Stability against breakup of t t K⁻ K⁻

Four point charges move in continuous three-dimensional space, with H = Σ pᵢ²/2mᵢ + Σᵢ<ⱼ qᵢqⱼ/rᵢⱼ and ħ = 1. Particles 1 to 4 are t, t, K⁻, K⁻, with charges +1, +1, −1, −1 and masses 26.58, 26.58, 4.672, 4.672 in muon masses, so that energies are in muonic hartree. Only Coulomb forces act, and nothing decays. E is the bottom of the spectrum, at zero total momentum, with identical particles symmetric in space. Labels such as 13 name groups of particles. Is there a bound state, and by how much?

All bounds are rounded outwards (lower ones down, upper ones up), with T and the required −V rounded up. Percentages come from the printed numbers and, except the first trial function's, are rounded down.

By the HVZ theorem the continuum starts at the lowest breakup into two fragments. A trial energy proves binding only against lower bounds on those. A fragment with no attraction counts as 0, and a pair with attraction −g/r and ν = 1/mᵢ + 1/mⱼ has −g²/(2ν). Triples are bounded below by a verified local energy (Barta) or by their pairs. Upper bounds come from Gaussians or from their own breakups. Rounded outwards:
13 (t K⁻), 14, 23, 24: g = 1, ν = 1/26.58 + 1/4.672, energy [−1.9868, −1.9867]
123 (t t K⁻), 124: [−2.1649, −2.1573], at least 8.5% below its pair 13
134 (t K⁻ K⁻), 234: [−2.0946, −2.0824], at least 4.8% below its pair 13

The breakups, up to symmetry, are:
fragments | their charges | energy
13 + 24 | 0, 0 | [−3.9736, −3.9734]
123 + 4 | +1, −1 | [−2.1649, −2.1573]
134 + 2 | −1, +1 | [−2.0946, −2.0824]
12 + 34 | +2, −2 | 0
The lowest is 13 + 24.

A first trial function is exp(−Σ aᵢⱼrᵢⱼ²), with a₁₃ = a₁₄ = a₂₃ = a₂₄ = 1.9 and the rest zero. Its kinetic energy is (3/2)Σaν ≈ (3/2)(4 × 1.9 × 0.2517) ≈ 2.87. Each ⟨1/r⟩ is √(8/(πΩ)), where Ω is the pair's resistance in a network of conductances aᵢⱼ: Ω₁₂ = 0.5263, Ω₁₃ = Ω₁₄ = Ω₂₃ = Ω₂₄ = 0.3947, Ω₃₄ = 0.5263. The potential energy is 2.200 − 4 × 2.540 + 2.200 ≈ −5.76. The total, about −2.89, is 27% short of −3.9736.

Sums of such Gaussians, symmetrized and with every aᵢⱼ locally optimized as a random search adds terms, under a growing cap on their widths, give in ball arithmetic the upper bounds U. Margins are relative, and rounded down.
Gaussians | U | margin below −3.9736 | seconds
1 | −3.69 | −7.14% | 0.05
3 | −4.06 | 2.17% | 0.1
8 | −4.18 | 5.19% | 0.5
20 | −4.2115 | 5.98% | 1.8
60 | −4.2155 | 6.08% | 4.6
200 | −4.2157 | 6.09% | 24

U first passes −3.9736 with three Gaussians. The system is bound, by at least 0.242. A separate comparison with the clamped-nuclei curve of H₂ gives E ≥ −4.531, so the binding energy is at most 0.558.

In the last trial state (⟨1/r⟩ is rounded so as to raise the energy, and ⟨r⟩ is uncertified):
pairs | qᵢqⱼ | ⟨1/r⟩ | ⟨r⟩ | ⟨r⟩ of the pair alone
12 | +1 | 2.1022 | 0.574 | –
13, 14, 23, 24 | −1 | 3.1129 | 0.494 | 0.377
34 | +1 | 1.9183 | 0.677 | –
Its potential energy is thus V ≤ −8.4311, and its kinetic energy is found to be T ≤ 9.8916/m₁ + 9.8916/m₂ + 8.1094/m₃ + 8.1094/m₄. For other masses the same state, best dilated, gives E ≤ −V²/(4T). That proves binding if it's below each breakup whose fragments don't have opposite charges, since a 1/r tail binds any that do. For example:
change | T | E ≤ | those breakups ≥ | verdict
m₁ × 0.8 | 4.3089 | −4.124 | −3.902 (13 + 24) | bound
m₁ × 1.25 | 4.1414 | −4.291 | −4.035 (13 + 24) | bound
m₃ × 0.8 | 4.6498 | −3.821 | −3.626 (13 + 24) | bound
m₃ × 1.25 | 3.8687 | −4.593 | −4.381 (13 + 24) | bound
m₁ and m₂ × 0.8 | 4.4019 | −4.037 | −3.831 (13 + 24) | bound
m₁ and m₂ × 1.25 | 4.0670 | −4.369 | −4.097 (13 + 24) | bound
m₃ and m₄ × 0.8 | 5.0837 | −3.495 | −3.277 (13 + 24) | bound
m₃ and m₄ × 1.25 | 3.5215 | −5.046 | −4.789 (13 + 24) | bound
At the original masses it's enough that −V ≥ 8.1859 > √(4 × 4.2158 × 3.9736). The repulsions add up to at most 4.021 and can only raise thresholds, so they could all be 6.0% stronger.

Suppose that only one level of the trial state's symmetry lay below ρ = −3.9736, which isn't proved. With the state's variance of 0.119 and ρ − U ≥ 0.242, Temple's inequality would give E ≥ −4.2157619 − 0.119/0.242 ≥ −4.708, no better than −4.531. A further calculation, which weights the residual by the inverse kinetic energy (Lehmann and Goerisch), would give −4.215916. Without the hypothesis, this shows only that some level lies between that value and ρ.